Choosing moments to bound the energy of a C₇H₅ anion with one triangle and one hexagon in the Pariser–Parr–Pople model

The neutral parent is C₇H₅, with the SMILES [CH]1c2ccccc21. Its seven carbons, numbered in that order, have one π orbital each, and the eight bonds are 1–2–…–7, 1–7 and 2–7. The Hamiltonian is H = −t Σ hᵢⱼ + U Σ nᵢ↑nᵢ↓ + Σ Vᵢⱼ(nᵢ − 1)(nⱼ − 1), where hᵢⱼ = Σσ (c†ᵢσ cⱼσ + h.c.) hops along a bond. Here t = 2.4 eV and U = 11.26 eV. The geometry is idealized as flat, with bonds of 1.4 Å and regular rings. The last sum has each pair of atoms once. At r Å apart, Vᵢⱼ is Ohno's form U/√(1 + (Ur/14.4)²) rounded to 0.01 eV, which at the shortest distances gives 7.59 eV at 1.40 Å, 5.25 eV at 2.425 Å and 4.68 eV at 2.80 Å.

E₀ is the lowest energy of this finite lattice model with eight π electrons. Which of 10 families of constraints raise a lower bound on it most?

Bounds are rounded outwards (lower ones down, upper ones up), and in the table of candidates, shares between 1.5% and 2% are rounded down. Unless stated otherwise, gaps and percentages come from the printed numbers.

The Hückel levels are −5.794, −3.394, −2.400, 0.994, 2.400, 3.394 and 4.800 eV, so eight free electrons close a shell below a gap of 1.406 eV, at a total of −21.19 eV. With the interaction, the best determinant found, which breaks spin symmetry with |n↑ − n↓| up to 0.25, gives E₀ ≤ −5.196 eV, and a Lanczos vector of spin 0 over 1225 determinants gives E₀ ≤ −6.219 eV. Their difference, 1.023 eV, serves as the correlation energy.

A ground state makes the matrix ⟨A†B⟩ positive semidefinite for A, B in any list of operators, and has ⟨A†(Σnᵢ − 8)⟩ = 0, so the least ⟨H⟩ under these conditions is a lower bound. The first list has 1, cᵢσ, nᵢ, nᵢ↑nᵢ↓, cᵢ↑cᵢ↓, the spins Sᵢ and their adjoints. Averaging over spin rotations and the symmetry (2↔7, 3↔6, 4↔5) leaves 89 unknown moments, and the bound is −10.791 eV. No state has the optimal moments found. They make atom 4 empty, single and double with probabilities p₀ = 0.000, p₁ = 0.877 and p₂ = 0.123, for which Cauchy–Schwarz limits √(⟨h₃₄⟩² + ⟨h₄₅⟩²) to √(8p₁)(√p₀ + √p₂) = 0.93, yet they have √(0.943² + 1.529²) = 1.80.

At atom 2 the equations of motion are
  [c₂↑, H] = −2.4c₁↑ − 2.4c₃↑ − 2.4c₇↑ + 11.26n₂↓c₂↑ + φc₂↑,
  [n₂↓c₂↑, H] = 11.26n₂↓c₂↑ + φn₂↓c₂↑ − 2.4(n₂↓c₁↑ − S⁻₂c₁↓ + c†₁↓c₂↑c₂↓) − 2.4(n₂↓c₃↑ − S⁻₂c₃↓ + c†₃↓c₂↑c₂↓) − 2.4(n₂↓c₇↑ − S⁻₂c₇↓ + c†₇↓c₂↑c₂↓),
where φ = 7.59(n₁ − 1) + 7.59(n₃ − 1) + 7.59(n₇ − 1) + 5.25(n₄ − 1) + … is the potential of the other atoms.
They suggest some of these 10 candidates, each taken together with adjoints, spin-rotated images and i ↔ j:
- Hubbard operators: nᵢ↓cᵢ↑ on the 7 atoms
- bond hops: c†ᵢσ cⱼσ′ on the 8 bonds
- bond pairs: cᵢσ cⱼσ′ on the 8 bonds
- spin-dressed electrons: Sᶻᵢcⱼ↑ + S⁻ᵢcⱼ↓ on the 8 bonds
- charge-dressed electrons: nᵢcⱼ↑ on the 8 bonds
- pair-dressed holes: c†ⱼ↓cᵢ↑cᵢ↓ on the 8 bonds
- electron triples: cᵢ↑cᵢ↓cⱼ↑ on the 8 bonds
- assisted hops: Σσ (nᵢ,−σ − ½)c†ᵢσ cⱼσ on the 8 bonds
- distant charge dressings: nᵢcₖ↑ on the 8 pairs i, k two bonds apart
- two-site density matrices: ρ ⪰ 0 on the 8 bonds

Each round tries every candidate left. The table gives the share of the remaining gap that it closes, and the best is kept. A row ends when its family is kept. We stop after six rounds. Figures for sets whose bounds aren't printed use unrounded values.

candidate | round 1 | round 2 | round 3 | round 4 | round 5 | round 6
Hubbard operators | 36% | 5% | 10% | 15%
bond hops | 75%
bond pairs | 22% | 4% | 1% | 3% | 3% | 3%
spin-dressed electrons | 0% | 10% | 12%
charge-dressed electrons | 23% | 8% | 11% | 14% | 32%
pair-dressed holes | 17% | 8% | 9% | 14% | 11% | 17%
electron triples | 1% | 2% | 1% | 1.5% | 0.5% | 1%
assisted hops | 18% | 14%
distant charge dressings | 6% | 1% | 1.9% | 9% | 18% | 31%
two-site density matrices | 23% | 1% | 1% | 1.7% | 2% | 1.6%

round | added | moments | largest block | seconds for the kept set | E₀ ≥ | gap/correlation energy
1 | bond hops | 214 | 16 | 0.2 | −7.360 | 112%
2 | assisted hops | 505 | 32 | 0.7 | −7.202 | 96%
3 | spin-dressed electrons | 576 | 32 | 0.8 | −7.087 | 85%
4 | Hubbard operators | 613 | 32 | 0.8 | −6.955 | 72%
5 | charge-dressed electrons | 772 | 32 | 1.4 | −6.718 | 49%
6 | distant charge dressings | 969 | 32 | 2.4 | −6.564 | 34%

The spin-dressed electrons work together with the bond hops: they raise the bound by under 0.001 eV in round 1, but by 0.116 eV in round 2. Once the bond hops are in, the gain from Hubbard operators falls from 1.658 eV to 0.052 eV. Leaving one family out of the final set multiplies its gap by 1.23 (bond hops), 1.14 (assisted hops), 1.42 (spin-dressed electrons), 1.67 (Hubbard operators), 1.76 (charge-dressed electrons) and 1.45 (distant charge dressings).

Here are some uncertified moments of the optima found, beside the symmetry-averaged trial state's. Some spin correlations are left out.

moment | round 1 | round 2 | round 6 | trial state
⟨n₁⟩ | 1.278 | 1.274 | 1.355 | 1.434
⟨n₂⟩ | 0.977 | 0.984 | 0.930 | 0.872
⟨n₃⟩ | 1.252 | 1.246 | 1.278 | 1.321
⟨n₄⟩ | 1.133 | 1.132 | 1.115 | 1.090
⟨n₁↑n₁↓⟩ | 0.299 | 0.298 | 0.382 | 0.460
⟨n₂↑n₂↓⟩ | 0.176 | 0.194 | 0.177 | 0.161
⟨n₃↑n₃↓⟩ | 0.324 | 0.329 | 0.355 | 0.391
⟨n₄↑n₄↓⟩ | 0.245 | 0.249 | 0.248 | 0.244
⟨h₁₂⟩ | 0.857 | 0.847 | 0.835 | 0.819
⟨h₂₃⟩ | 1.270 | 1.292 | 1.265 | 1.299
⟨h₂₇⟩ | 0.848 | 0.841 | 0.896 | 0.983
⟨h₃₄⟩ | 1.038 | 1.041 | 0.950 | 0.866
⟨h₄₅⟩ | 1.335 | 1.338 | 1.395 | 1.532
⟨S₁·S₂⟩ | – | – | −0.075 | −0.052
⟨S₂·S₃⟩ | – | – | −0.223 | −0.213
⟨S₂·S₇⟩ | – | – | −0.100 | −0.118
⟨S₃·S₄⟩ | – | – | −0.134 | −0.089

The mean occupations per one-electron orbital, each rounded on its own, are:

level | round 1 | round 2 | round 6 | trial state
−5.794 | 1.979 | 1.993 | 1.988 | 1.993
−3.394 | 1.963 | 1.963 | 1.972 | 1.965
−2.400 | 1.996 | 1.997 | 1.974 | 1.964
0.994 | 1.776 | 1.728 | 1.679 | 1.865
2.400 | 0.268 | 0.303 | 0.218 | 0.059
3.394 | 0.013 | 0.014 | 0.140 | 0.125
4.800 | 0.006 | 0.004 | 0.030 | 0.030

With the multipliers checked in interval arithmetic, the families kept give −6.564 ≤ E₀ ≤ −6.219 eV. For the plain Hubbard model on the same graph, in units of t, here is the bracket with the first list and Hubbard operators, and the share of it that one more family closes.

model | Hubbard, U = 1t | Hubbard, U = 2t | Hubbard, U = 4t
E₀ ≤ | −6.589 | −4.593 | −1.241
E₀ ≥ | −6.762 | −5.110 | −2.279
bond hops | 10% | 11% | 12%
bond pairs | 0% | 0% | 0%
spin-dressed electrons | 69% | 64% | 57%
charge-dressed electrons | 24% | 17% | 16%
pair-dressed holes | 7% | 3% | 2%
electron triples | 0% | 0% | 0%
assisted hops | 0.1% | 0.3% | 9%
distant charge dressings | 17% | 9% | 5%
two-site density matrices | 1% | 3% | 14%